Mean-field theory and entanglement in a compass model in a field on a graph of five sites and five bonds

Each site has a spin ½ with Pauli matrices X, Y, Z, and a string is a product of these. Is the lowest energy of a product of single-site states also a lower bound on the lowest eigenvalue E₀?
  (a) H = −2X₁X₂ − 2Y₁Y₃ − 2Z₂Z₃ − X₃X₄ − 4Z₄Z₅ − X₁ − X₂ − X₃ − 2X₄ − 2X₅
  (b) H = −X₁X₂ − Y₁Y₃ − Z₂Z₃ − X₃X₄ − Z₄Z₅ − Z₁ − Z₂ − Z₃ − Z₄ − Z₅

Bounds are rounded outwards (lower ones down, upper ones up). Percentages come from the rounded numbers as printed.

(a) Such a product, with Bloch vectors (xᵢ, yᵢ, zᵢ), has the energy E = −2x₁x₂ − 2y₁y₃ − 2z₂z₃ − x₃x₄ − 4z₄z₅ − x₁ − x₂ − x₃ − 2x₄ − 2x₅. Each vector has length at most 1, so with one Lagrange multiplier for each site,
  L = 3(x₁² + y₁²) + 3(x₂² + z₂²) + 2(x₃² + y₃² + z₃²) + 5(x₄² + z₄²) + 4(x₅² + z₅²) ≤ 17,
and completing the squares gives
  2E + L + 44/9 = 2(−y₁ + y₃)² + y₁² + 2(−z₂ + z₃)² + z₂² + 4(−z₄ + z₅)² + z₄² + (2x₅ − 1)² + (1/2)(2x₃ − x₄ − 1)² + (1/18)(9x₄ − 5)² + (1/3)(3x₁ − 2x₂ − 1)² + (5/3)(x₂ − 1)².
So every product of single-site states, and every mixture of them, has E ≥ −(17 + 44/9)/2 = −197/18 ≥ −10.9445.

Now allow entanglement, and take these blocks side by side (unnormalized, with Z = 1 on ↑):
  3|↑↑↑⟩ + 3|↑↑↓⟩ + 2|↑↓↑⟩ + 4|↑↓↓⟩ + 4|↓↑↑⟩ + 2|↓↑↓⟩ + 3|↓↓↑⟩ + 3|↓↓↓⟩ on sites 1, 2 and 3, with ⟨X₁⟩ = ⟨X₂⟩ = 18/19, ⟨X₃⟩ = ⟨X₁X₂⟩ = 17/19, ⟨Y₁Y₃⟩ = ⟨Z₂Z₃⟩ = 6/19
  2|↑↑⟩ + |↑↓⟩ + |↓↑⟩ + 2|↓↓⟩ on sites 4 and 5, with ⟨X₄⟩ = ⟨X₅⟩ = 4/5, ⟨Z₄Z₅⟩ = 3/5
A term's mean is the product of its parts' means in the blocks. This gives ⟨H⟩ = −2·(17/19) − 2·(6/19) − 2·(6/19) − (17/19)·(4/5) − 4·(3/5) − 18/19 − 18/19 − 17/19 − 2·(4/5) − 2·(4/5) = −231/19 ≤ −12.1578. That is 11% deeper than the bound on products. So mean-field theory gives no lower bound, and every ground state is entangled.

On any set of mutually anticommuting strings P, Σ⟨P⟩² ≤ 1, because the operator Σ⟨P⟩P has the mean Σ⟨P⟩² and squares to that same number. These inequalities can be added with weights. The weighted sets
  1 × {Z₂Z₃, X₂}
  2 × {X₁X₂, Y₁Y₃, Z₂Z₃}
  1 × {Y₁Y₃, X₁}
  1 × {Y₁Y₃, Z₂Z₃, X₃}
  1 × {X₃X₄, Z₄Z₅}
  2 × {Z₄Z₅, X₄}
  2 × {Z₄Z₅, X₅}
add up to 2⟨X₁X₂⟩² + 4⟨Y₁Y₃⟩² + 4⟨Z₂Z₃⟩² + ⟨X₃X₄⟩² + 5⟨Z₄Z₅⟩² + ⟨X₁⟩² + ⟨X₂⟩² + ⟨X₃⟩² + 2⟨X₄⟩² + 2⟨X₅⟩² ≤ 10. By Cauchy–Schwarz, with each squared coupling divided by its coefficient in that sum,
  ⟨H⟩² ≤ 10·(4/2 + 4/4 + 4/4 + 1 + 16/5 + 1 + 1 + 1 + 4/2 + 4/2) = 152,
so all states have ⟨H⟩ ≥ −2√38 ≥ −12.3289.

Hence −12.3289 ≤ E₀ ≤ −12.1578, a gap of 1.4% of the trial energy's depth below the spectrum's mean (at 0). Numerically (uncertified) E₀ ≈ −12.1828, so the lower bound has 85% of the slack.

(b) Here E = −x₁x₂ − y₁y₃ − z₂z₃ − x₃x₄ − z₄z₅ − z₁ − z₂ − z₃ − z₄ − z₅. With
  L = (x₁² + y₁² + z₁²) + 2(x₂² + z₂²) + 2(x₃² + y₃² + z₃²) + 2(x₄² + z₄²) + 2z₅² ≤ 9,
we have
  2E + L + 5 = (x₁ − x₂)² + x₂² + (y₁ − y₃)² + y₃² + (z₁ − 1)² + (1/2)(2x₃ − x₄)² + (3/2)x₄² + (1/2)(2z₂ − z₃ − 1)² + (3/2)(z₃ − 1)² + (1/2)(2z₄ − z₅ − 1)² + (3/2)(z₅ − 1)².
So every product of single-site states has E ≥ −(9 + 5)/2 = −7.

Now allow entanglement, and start from the state with Z₁ = Z₂ = Z₃ = Z₄ = Z₅ = 1. With c = cos θ and s = sin θ, U = exp(iθG/2) has U†PU = cP + i·sPG if P anticommutes with G. Apply U in turn for
  G = Y₁X₃, c₁ = 24/25, s₁ = 7/25
  G = X₁Y₂, c₂ = 24/25, s₂ = −7/25
  G = X₃Y₄, c₃ = 24/25, s₃ = −7/25
Only products of the fixed strings have nonzero means in the starting state, so ⟨X₁X₂⟩ = −s₂ = 7/25, ⟨Y₁Y₃⟩ = s₁c₂c₃ = 4032/15625, ⟨Z₂Z₃⟩ = c₁c₂c₃ = 13824/15625, ⟨X₃X₄⟩ = −s₃ = 7/25, ⟨Z₄Z₅⟩ = ⟨Z₄⟩ = c₃ = 24/25, ⟨Z₁⟩ = c₁c₂ = 576/625, ⟨Z₂⟩ = c₂ = 24/25, ⟨Z₃⟩ = c₁c₃ = 576/625, ⟨Z₅⟩ = 1. This gives ⟨H⟩ = −7/25 − 4032/15625 − 13824/15625 − 7/25 − 24/25 − 576/625 − 24/25 − 576/625 − 24/25 − 1 ≤ −7.4259. That is 6.1% deeper than the bound on products, so the ground state is entangled.

The weighted sets
  1 × {X₁X₂, Z₂}
  1 × {X₁X₂, Y₁Y₃, Z₁}
  1 × {X₁X₂, Y₁Y₃, Z₂Z₃}
  1 × {Y₁Y₃, X₃X₄, Z₃}
  1 × {X₃X₄, Z₄}
  1 × {Z₅}
  1 × {X₃X₄, Z₄Z₅}
add up to 3⟨X₁X₂⟩² + 3⟨Y₁Y₃⟩² + ⟨Z₂Z₃⟩² + 3⟨X₃X₄⟩² + ⟨Z₄Z₅⟩² + ⟨Z₁⟩² + ⟨Z₂⟩² + ⟨Z₃⟩² + ⟨Z₄⟩² + ⟨Z₅⟩² ≤ 7. By Cauchy–Schwarz,
  ⟨H⟩² ≤ 7·(1/3 + 1/3 + 1 + 1/3 + 1 + 1 + 1 + 1 + 1 + 1) = 56,
so all states have ⟨H⟩ ≥ −2√14 ≥ −7.4834.

Hence −7.4834 ≤ E₀ ≤ −7.4259, a gap of 0.77% of the trial energy's depth below the spectrum's mean (at 0). Numerically E₀ ≈ −7.4369, so the lower bound has 81% of the slack.